Lower bounds from smaller clusters, for charges (+1, +2, −1, −1, −1) of masses (5, 1, 1, 1, 1)

Five point charges move in continuous three-dimensional space, with H = Σ pᵢ²/2mᵢ + Σᵢ<ⱼ qᵢqⱼ/rᵢⱼ and ħ = 1. Particles 1 to 5 have charges +1, +2, −1, −1, −1 and masses 5, 1, 1, 1, 1. E is the bottom of the spectrum, at zero total momentum. No exclusion principle is imposed, as if identical particles were bosons or all had different internal states. Labels such as 13 name groups of particles. Bound E by splitting H.

Bounds are rounded outwards (lower ones down, upper ones up). Gaps, and percentages of them, come from the printed numbers.

If H is split into pieces, E is at least the sum of their ground energies. An attraction −g/r with kinetic energy νk²/2, where the momentum k is conjugate to the separation, has the ground energy −g²/(2ν). An isolated pair has ν = 1/mᵢ + 1/mⱼ:
attracting pairs | g | ν | energy alone
13, 14, 15 | 1 | 1.2 | −5/12
23, 24, 25 | 2 | 2 | −1

Drop the repulsions (12, 34, 35, 45) and divide each particle's kinetic energy equally among its attractions. Rounded down, the pairs get ν₁₃ = ν₁₄ = ν₁₅ = 17/30; ν₂₃ = ν₂₄ = ν₂₅ = 5/6, so E ≥ −½[3 × 1/(17/30) + 3 × 4/(5/6)] ≥ −9.8471. Better, particle 1 gives 1/3 to 13, 1/3 to 14 and 1/3 to 15; 2 gives 1/3 to 23, 1/3 to 24 and 1/3 to 25; 3 gives 0.4 to 13 and 0.6 to 23; 4 gives 0.4 to 14 and 0.6 to 24; 5 gives 0.4 to 15 and 0.6 to 25. Then ν₁₃ = ν₁₄ = ν₁₅ = 7/15; ν₂₃ = ν₂₄ = ν₂₅ = 14/15, and E ≥ −½[3 × 1/(7/15) + 3 × 4/(14/15)] ≥ −9.6429.

At zero total momentum p₁ can be eliminated, and any combination Σcₙpₙ with cⱼ − cᵢ = 1 (and c₁ = 0) is conjugate to the separation of i and j. A semidefinite program picks
k₁₃ = 0.39p₂ + p₃ + 0.248p₄ + 0.248p₅, ν₁₃ = 0.662
k₁₄ = 0.39p₂ + 0.248p₃ + p₄ + 0.248p₅, ν₁₄ = 0.662
k₁₅ = 0.39p₂ + 0.248p₃ + 0.248p₄ + p₅, ν₁₅ = 0.662
k₂₃ = −0.46p₂ + 0.54p₃ − 0.126p₄ − 0.126p₅, ν₂₃ = 1.409
k₂₄ = −0.46p₂ − 0.126p₃ + 0.54p₄ − 0.126p₅, ν₂₄ = 1.409
k₂₅ = −0.46p₂ − 0.126p₃ − 0.126p₄ + 0.54p₅, ν₂₅ = 1.409
To three decimals, Σνk² is 1.197p₂² + 1.199p₃² + 1.199p₄² + 1.199p₅² + 0.399p₂·p₃ + 0.399p₂·p₄ + 0.399p₂·p₅ + 0.399p₃·p₄ + 0.399p₃·p₅ + 0.399p₄·p₅, and twice the kinetic energy is 1.2p₂² + 1.2p₃² + 1.2p₄² + 1.2p₅² + 0.4p₂·p₃ + 0.4p₂·p₄ + 0.4p₂·p₅ + 0.4p₃·p₄ + 0.4p₃·p₅ + 0.4p₄·p₅. Unrounded, the latter minus the former is positive semidefinite. So E ≥ −½[3 × 1/0.662 + 3 × 4/1.409] ≥ −6.5243.

A triple can also keep part of a repulsion. Each takes a positive part of the kinetic form, which fixes its three ν (rounded here, with their shares of the isolated values; the rest of each is spent in triples that lack that pair). Its energy is at least inf (hφ)/φ for its Hamiltonian h and any φ > 0 (Barta). Here log φ is a polynomial of 255 terms in compactified distances, and Bernstein expansions verify the infimum. With optimized shares:
134 (and likewise 135, 145): potential −0.185/r₁₃ − 0.185/r₁₄ + 0.21/r₃₄, with ν₁₃ = 0.1610 (13%), ν₁₄ = 0.1610 (13%), ν₃₄ = 0.0248 (1.2%). Its pair 13 alone would have −0.1063, and the triple is above −0.10806.
234 (and likewise 235, 245): potential −0.68/r₂₃ − 0.68/r₂₄ + 0.79/r₃₄, with ν₂₃ = 0.5964 (30%), ν₂₄ = 0.5964 (30%), ν₃₄ = 0.0649 (3.2%). Its pair 23 alone would have −0.3877, and the triple is above −0.39087.
123 (and likewise 124, 125): potential −0.63/r₁₃ − 0.64/r₂₃ + (2/3)/r₁₂, with ν₁₃ = 0.6589 (55%), ν₂₃ = 0.6603 (33%), ν₁₂ = 0.0158 (1.3%). Its pair 23 alone would have −0.3102, and the triple is above −0.34198.
So E ≥ −3 × 0.10806 − 3 × 0.39087 − 3 × 0.34198 ≥ −2.5228.

From above, 300 correlated Gaussians give E ≤ −2.0043, in ball arithmetic. Relative to that energy:
pieces | E ≥ | gap | seconds
pairs, equal shares | −9.8471 | 391% | –
pairs, tuned shares | −9.6429 | 381% | –
pairs, mixed momenta | −6.5243 | 226% | 0.02
triples | −2.5228 | 26% | 54
Thus −2.5228 ≤ E ≤ −2.0043, from the row for triples. Triples close 89% of the gap that pairs leave.

The rest is uncertified. The triples' own trial energies add up to −2.5081, so up to about 2.8% of their gap comes from bounding them, and the rest from the splitting. With the repulsions dropped, the best triples would give about −6.29. In the Gaussian state the repulsion is 0.924 (12) and 1.42 (34, 35, 45), or 52% of the pairs' gap of 4.5200. Each triple's mean in that state exceeds its bound. The last column is the loss, relative to |E|, of the best splitting without that triple and its copies.
triple | mean | excess, over all copies | loss without it
134 (×3) | −0.06322 | 0.13452 | 9.6%
234 (×3) | −0.31081 | 0.24018 | 62%
123 (×3) | −0.29409 | 0.14367 | 66%

The relaxations' optimal ⟨1/r⟩, beside the Gaussian state's:
pairs | coupling | pairs' optimum | triples' optimum | Gaussians
12 | +2 | dropped | 0.41 | 0.462
13, 14, 15 | −1 | 1.51 | 0.76 | 0.612
23, 24, 25 | −2 | 1.42 | 0.75 | 0.753
34, 35, 45 | +1 | dropped | 0.31 | 0.473